The saturation field of the Hubbard model on the stacked kagome lattice

Spin-½ electrons move on an infinite three-dimensional lattice with sites A, B and C in each cell. Each cell's bonds, with the far end's cell offset in brackets, are of two types:
  α: A–B, A–C, B–C, B–A(1,0,0), C–A(0,1,0), B–C(1,−1,0)
  β (between layers): A–A(0,0,1), B–B(0,0,1), C–C(0,0,1)
Each site has six bonds.

  H = −Σ_bonds t T_ij + Σ_sites U d_i,

with T_ij = Σ_σ (c†_iσ c_jσ + h.c.), n_i = n_i↑ + n_i↓ and d_i = n_i↑ n_i↓. Here t = 1 and U = 1. There is n = 1 electron per site. A field adds −ω times the total Sᶻ. What is the least ω = ω_c at which the state with all spins up is a ground state?

Bounds are rounded outwards (lower ones down, upper ones up), and Lanczos's values of Δ up. Percentages come from the printed bounds.

A lower bound on ω_c. The polarized state cannot hop, and is an eigenstate of H with energy 0 per site. If one flipped spin changes H by Δ, a dilute gas of them wins for ω < −Δ. Apply S⁻_A − S⁻_B, summed over the cells R with phase exp(ik·R) at k = (0, 0, π). Lanczos's recursion from this state has the diagonal elements 0, 1, 1, 1, 1 and squared couplings 20, 26.8, 16309/670, ≈22.501. Numbers marked ≈ are rounded from exact fractions, which the later steps use. Two vectors give Δ = 0.5 − √(0.25 + 20) ≤ −4.0000, and further ones −6.0774, −7.0918 and −7.5856.
A larger basis has every configuration, up to translation, that H reaches in a few steps from a flip within one site. With 75 of them, the lowest Δ is about −4.120 at k = (0, 0, 0), −5.507 at (0, 0, π/2), −6.321 at (0, 0, π) and −5.943 at (2π/3, 2π/3, 2π/3). At k = (0, 0, π) the proved bounds are:
steps | configurations | ω_c is at least
1 | 21 | 4.1658
2 | 75 | 6.3206
3 | 195 | 7.2860
4 | 411 | 7.8307
5 | 747 | 8.1679
The flip can also fall apart. A hole at k = (0, 0, π) changes H by at most −4.0000, and a distant down electron at k = (0, 0, 0) by at most −5.0000, so ω_c ≥ 9, which is better.

An upper bound. Spread the terms of one cell of H − ωSᶻ − μ Σ n_i over equivalent places in a cluster operator h, or in several (I, II, …). The whole is then a positive sum of symmetric copies of these, so if all spins up is lowest in each, it is an exact ground state. The table has the least ω for which this was proved, with each type of term's total shared equally and with the shares optimized. In equal sharing, each of several clusters counts once for every symmetric copy that it has per cell. All sites are equivalent. Sites are named by position, so B100 is site B of cell (1,0,0).
row | sites | bonds | equal weights | optimized | excess over 9 | seconds
(a) | A000 A001; A000 B000 | 1β; 1α | 11.511 | 11.511 | 28% | <0.1
(b) | A000 B000 A001 | 1α 1β | 12.849 | 11.346 | 26% | <0.1
(c) | A000 B000 A001 B001 | 2α 2β | 11.265 | 11.265 | 25% | <0.1
(d) | A000 B000 C000 A001 | 3α 1β | 10.711 | 9.269 | 3.0% | 0.1
(e) | A000 B000 C000 A001 B001 | 4α 2β | 10.422 | 9.217 | 2.4% | 0.3
(f) | A000 A001 B001 C001 A002 | 3α 2β | 11.682 | 9.216 | 2.4% | 0.3
(g) | A000 B000 C000 A001 B001 C001 | 6α 3β | 9.182 | 9.182 | 2.0% | 0.7
(h) | A010 B010 C010 B011 C100 A110 | 6α 1β | 13.929 | 9.185 | 2.1% | 0.8
(i) | A000 B000 C000 A001 B001 C001 A002 | 6α 4β | 10.017 | 9.157 | 1.7% | 3
(j) | B010 A011 B011 C011 B012 C101 A111 | 6α 2β | 13.142 | 9.157 | 1.7% | 3

Row (a), with sites numbered from 1 as listed, has bonds β 12 in I and α 12 in II. At ω = 11.52 and μ = 0.256, take
  h on I = −3 T_12 + (d_1 + d_2)/2 − 0.256(n_1 + n_2)/2 − 11.52(Sᶻ_1 + Sᶻ_2)/2.
  h on II = −6 T_12 + 2(d_1 + d_2)/2 − 0.512(n_1 + n_2)/2 − 23.04(Sᶻ_1 + Sᶻ_2)/2.
All spins up has −6.016 and −12.032. With Sᶻ lower by ½, 1, 3/2, … the lowest levels exceed that by about 0.008, 0.005, 5.77, 11.52 on I; 0.02, 0.01, 11.54, 23.04 on II. So ω_c ≤ 11.52. The table's 11.511 has a separate certificate, not shown, with less rounded coefficients.

Row (b) has bonds α 12, β 13. At ω = 11.35 and μ = 0.536, take
  h = −6 T_12 − 3 T_13 + 2.019 d_1 + 1.002 d_2 − 0.021 d_3 − 1.045 n_1 − 0.537 n_2 − 0.026 n_3 − 17.023 Sᶻ_1 − 11.349 Sᶻ_2 − 5.678 Sᶻ_3.
All spins up has −18.633. The levels exceed that by about 0.13, 0.004, 3.60, 7.17, 21.02, 34.05. So ω_c ≤ 11.35. The table's 11.346 has a separate certificate.

Row (e) has bonds α 12 13 23 45, β 14 25. At ω = 9.22 and μ = −0.4, take
  h = −2.002 T_12 − 3.997(T_13 + T_23)/2 − 0.001 T_45 − 3(T_14 + T_25)/2 + 2.138(d_1 + d_2)/2 + 0.629 d_3 + 0.233(d_4 + d_5)/2 + 0.808(n_1 + n_2)/2 + 0.626 n_3 − 0.234(n_4 + n_5)/2 − 16.531(Sᶻ_1 + Sᶻ_2)/2 − 5.506 Sᶻ_3 − 5.623(Sᶻ_4 + Sᶻ_5)/2.
All spins up has −12.63. The levels exceed that by about 0.003, 0.002, 0.004, 1.00, 2.59, 4.51, 7.42, 13.69, 20.72, 27.66. So ω_c ≤ 9.22. The table's 9.217 has a separate certificate.

Row (g) has bonds α 12 13 23 45 46 56, β 14 25 36. At ω = 9.19 and μ = −0.414, take
  h = −6(T_12 + T_13 + T_23 + T_45 + T_46 + T_56)/6 − 3(T_14 + T_25 + T_36)/3 + 3(d_1 + d_2 + d_3 + d_4 + d_5 + d_6)/6 + 1.242(n_1 + n_2 + n_3 + n_4 + n_5 + n_6)/6 − 27.57(Sᶻ_1 + Sᶻ_2 + Sᶻ_3 + Sᶻ_4 + Sᶻ_5 + Sᶻ_6)/6.
All spins up has −12.543. The levels exceed that by about 0.005, 0.004, 0.009, 1.84, 3.76, 5.68, 8.35, 11.03, 13.79, 18.38, 22.98, 27.57. So ω_c ≤ 9.19. The table's 9.182 has a separate certificate.

Rows (i) and (j) tie for best, and equal weights reach only 9.182. Result: 9 ≤ ω_c ≤ 9.157. So no larger complex can lie more than 0.157 per flip below the best of the trial states. The upper bound comes from row (i), by a separate certificate that is not shown.